The hyperfine ground state of a metal ion with 8 nuclei

A spin 1, S₁, has H = Σ A S₁·I (model values, MHz) with 1 × ⁵⁹Co (I = 7/2, A = 30), 2 × ¹⁹F (I = 1/2, A = 20), 4 × ¹⁴N (I = 1, A = 8) and 1 × ³¹P (I = 1/2, A = 2). Bound the lowest energy E₀.

Bounds are rounded outwards (lower ones down, upper ones up), term by term in the sums for δ. Errors come from the printed bounds.

E₀ is at least the sum of the minima of H's parts, and for spins a ≤ b a dot product lies between −a(b+1) and ab. Nucleus by nucleus, E₀ ≥ −30×1×(7/2 + 1) − 2×20×(1/2)×(1 + 1) − 4×8×1×(1 + 1) − 2×(1/2)×(1 + 1) = −241.

Call the groups' total spins S₂ to S₅. A star of bonds has no sign problem, so by Perron–Frobenius the ground state has each at its largest size, K = 7/2 for S₂, 2×1/2 = 1 for S₃, 4×1 = 4 for S₄ and 1/2 for S₅. Lieb–Mattis gives its total spin, S = |7/2 + 1 + 4 + 1/2 − 1| = 8. The collinear state gives E₀ ≤ −1×(30×7/2 + 20×1 + 8×4 + 2×1/2) = −158, and group by group E₀ ≥ −30×1×(7/2 + 1) − 20×1×(1 + 1) − 8×1×(4 + 1) − 2×(1/2)×(1 + 1) = −217.

Slice the couplings into nested layers, each with one coupling to a sum of spins S(…):
  10 S₁·S₂ ≥ −10×1×(7/2 + 1) = −45
  12 S₁·S(2,3) ≥ −12×1×(9/2 + 1) = −66
  6 S₁·S(2,3,4) ≥ −6×1×(17/2 + 1) = −57
  2 S₁·S(2,3,4,5) ≥ −2×1×(9 + 1) = −20
So E₀ ≥ −188.

Split S₁ into 2 spins 1/2, and minimize each alone. For spin 1/2 and A > 0 the ground state has every group up and the central spin down, mixed with single flip-flops. Its energy is −ΣAK/2 − δ, where the secular equation reads δ = Σ A²K/(2ΣAK + 2δ − A). Here 2ΣAK = 316 and A²K = 30²×7/2 = 3150, 20²×1 = 400, 8²×4 = 256, 2²×1/2 = 2. The right side falls with δ, so upper and lower bounds alternate, starting from half the largest A:
  δ ≤ 15 gives δ ≥ 3150/316 + 400/326 + 256/338 + 2/344 ≥ 9.96 + 1.22 + 0.75 + 0.005 = 11.935
  δ ≥ 11.935 gives δ ≤ 3150/309.87 + 400/319.87 + 256/331.87 + 2/337.87 ≤ 10.17 + 1.26 + 0.78 + 0.006 = 12.216
  δ ≤ 12.216 gives δ ≥ 3150/310.432 + 400/320.432 + 256/332.432 + 2/338.432 ≥ 10.147 + 1.248 + 0.77 + 0.005 = 12.17
  δ ≥ 12.17 gives δ ≤ 3150/310.34 + 400/320.34 + 256/332.34 + 2/338.34 ≤ 10.151 + 1.249 + 0.771 + 0.006 = 12.177
So E₀ ≥ −2×(316/4 + 12.177) = −182.354.

From above, couple spins of sizes a and b to c (a ⊗ b → c), step by step. In a coupled state Sᵢ acts as gᵢS(X) (projection theorem), with g = 1 at first. Joining X to Y adds the energy G times the product S(X)·S(Y), where G = Σ A gᵢgⱼ over the bonds between them:
  Align S(2,3) to 9/2: g = 2/9 for spin 1 and 7/9 for spin 7/2.
  Align S(4,5) to 9/2: g = 1/9 for spin 1/2 and 8/9 for spin 4.
  S₁ with S(2,3), 1 ⊗ 9/2 → 7/2: product (15.75 − 2 − 24.75)/2 = −5.5, G = 30×(7/9) + 20×(2/9) = 250/9, energy −1375/9; g scales by (2 − 5.5)/15.75 = −2/9 and 11/9.
  S(1,2,3) with S(4,5), 7/2 ⊗ 9/2 → 8: product (72 − 15.75 − 24.75)/2 = 15.75, G = 8×(−2/9)×(8/9) + 2×(−2/9)×(1/9) = −44/27, energy −77/3.
So E₀ ≤ −1375/9 − 77/3 = −1606/9, with S = 8.

Diagonalizing 14 states certifies −182.08 ≤ E₀ ≤ −182.07 MHz. Measured from the upper end, and relative to the 24.07 that it gains below the collinear state, the errors are 245% for nuclei, 145% for groups, 25% for layers, 1.2% for δ and 15% for the coupled state. At total Sᶻ = 8, ⟨Sᶻ⟩ ≈ −0.847 for S₁, 3.374 for S₂, 0.984 for S₃, 3.990 for S₄ and 0.500 for S₅, which add up to it apart from rounding.